A particle in a convex octagon

The vertices are A(0, 0), B(5, 0), C(8, 5), D(9, 8), E(7, 8), F(3, 7), G(1, 5) and H(0, 2). Bound the lowest eigenvalue λ of the continuum −∇² with hard walls.

Bounds are rounded outwards (lower ones down, upper ones up), and mean energies are rounded up. Gaps and errors come from the printed bounds.

Each side has a linear function d that vanishes on it, and a point's distance from it is d/|∇d|.

side | function | length | value at (4, 4) | length/distance
AB | d₁ = y | 5 | 4 | 5/4
BC | d₂ = 3y + 25 − 5x | √34 | 17 | 2
CD | d₃ = y + 19 − 3x | √10 | 11 | 10/11
DE | d₄ = 8 − y | 2 | 4 | 1/2
EF | d₅ = x + 25 − 4y | √17 | 13 | 17/13
FG | d₆ = x + 4 − y | 2√2 | 4 | 1
GH | d₇ = 3x + 2 − y | √10 | 10 | 1
HA | d₈ = x | 2 | 4 | 1/2

The area is S = 47.5, the perimeter P = 28.107, and the last column adds up to Q = 8.4668. As d₂ + 2d₆ + d₇ = 35, the inradius is R ≤ 35/(√34 + 2√2 + √10) ≤ 2.961. With j = 2.4048255… the first zero of J₀, the classical inequalities for convex regions give:

name | inequality | bound
Hersch | λ ≥ (π/2R)² | 0.2814
Makai | λ ≥ (πP/4S)² | 0.2159
Faber–Krahn | λ ≥ πj²/S | 0.3824
Pólya–Szegő | λ ≤ j²Q/2S | 0.5155
Pólya | λ ≤ (πP/2S)² | 0.8640

Next, |∇ψ|² = (1/10)(∂xψ + 3∂yψ)² + (1/10)(3∂xψ − ∂yψ)². The longest chords in these directions are (8/3)×(1, 3) (between E and (13/3, 0)) and (35/18)×(3, −1) (between G and (41/6, 55/18)). On a chord t×v, the squared derivative along v costs at least π²/t², so λ ≥ π²(9/640 + 162/6125) ≥ 0.3998.

Barta's bound is the infimum of −∇²φ/φ for a positive φ. With φ = d₁^0.8 d₂^0.4 d₃^0.6 d₄^0.3 d₅^0.4 d₆^0.5 d₇^0.5 d₈^0.1 that ratio is

0.16/d₁² + 8.16/d₂² + 2.4/d₃² + 0.21/d₄² + 4.08/d₅² + 0.5/d₆² + 2.5/d₇² + 0.09/d₈² − 1.92/(d₁d₂) − 0.96/(d₁d₃) + 0.48/(d₁d₄) + 2.56/(d₁d₅) + 0.8/(d₁d₆) + 0.8/(d₁d₇) − 8.64/(d₂d₃) + 0.72/(d₂d₄) + 5.44/(d₂d₅) + 3.2/(d₂d₆) + 7.2/(d₂d₇) + 0.4/(d₂d₈) + 0.36/(d₃d₄) + 3.36/(d₃d₅) + 2.4/(d₃d₆) + 6/(d₃d₇) + 0.36/(d₃d₈) − 0.96/(d₄d₅) − 0.3/(d₄d₆) − 0.3/(d₄d₇) − 2/(d₅d₆) − 2.8/(d₅d₇) − 0.08/(d₅d₈) − 2/(d₆d₇) − 0.1/(d₆d₈) − 0.3/(d₇d₈).

Exact Bernstein coefficients on 14 triangles show it to be at least 0.317. At (3.7, 4), where d = (4, 18.5, 11.9, 4, 12.7, 3.7, 9.1, 3.7), it is 0.3182. This bound is below Faber–Krahn's.

Crouzeix–Raviart elements prove λ₂ ≥ 0.877, so Temple's bound is mean − variance/(0.877 − mean). The trial states are d₁d₂d₃d₄d₅d₆d₇d₈ times a polynomial. The mean energy and variance below belong to the polynomial that is best for Temple, and Rayleigh's upper bound has its own.

degree | terms | mean | variance | Temple | Rayleigh | gap/Rayleigh | time
0 | 1 | 0.6019 | 0.296 | no bound | 0.6019 | – | 9 ms
1 | 3 | 0.5737 | 0.272 | no bound | 0.5600 | – | 10 ms
2 | 6 | 0.5312 | 0.16205 | 0.0625 | 0.4994 | 87% | 10 ms
4 | 15 | 0.5277 | 0.1274 | 0.1629 | 0.4718 | 65% | 20 ms
6 | 28 | 0.5181 | 0.1083 | 0.2163 | 0.4626 | 53% | 30 ms
8 | 45 | 0.5062 | 0.09046 | 0.2622 | 0.4597 | 43% | 60 ms

Lehmann–Goerisch with 1176 quintic finite-element functions gives 0.4578567 ≤ λ ≤ 0.4578572. Measured from the latter, Temple's error at degree 8 is about 110 times Rayleigh's. At C, with 167.5°, ψ grows as r^1.07, but these polynomials as r².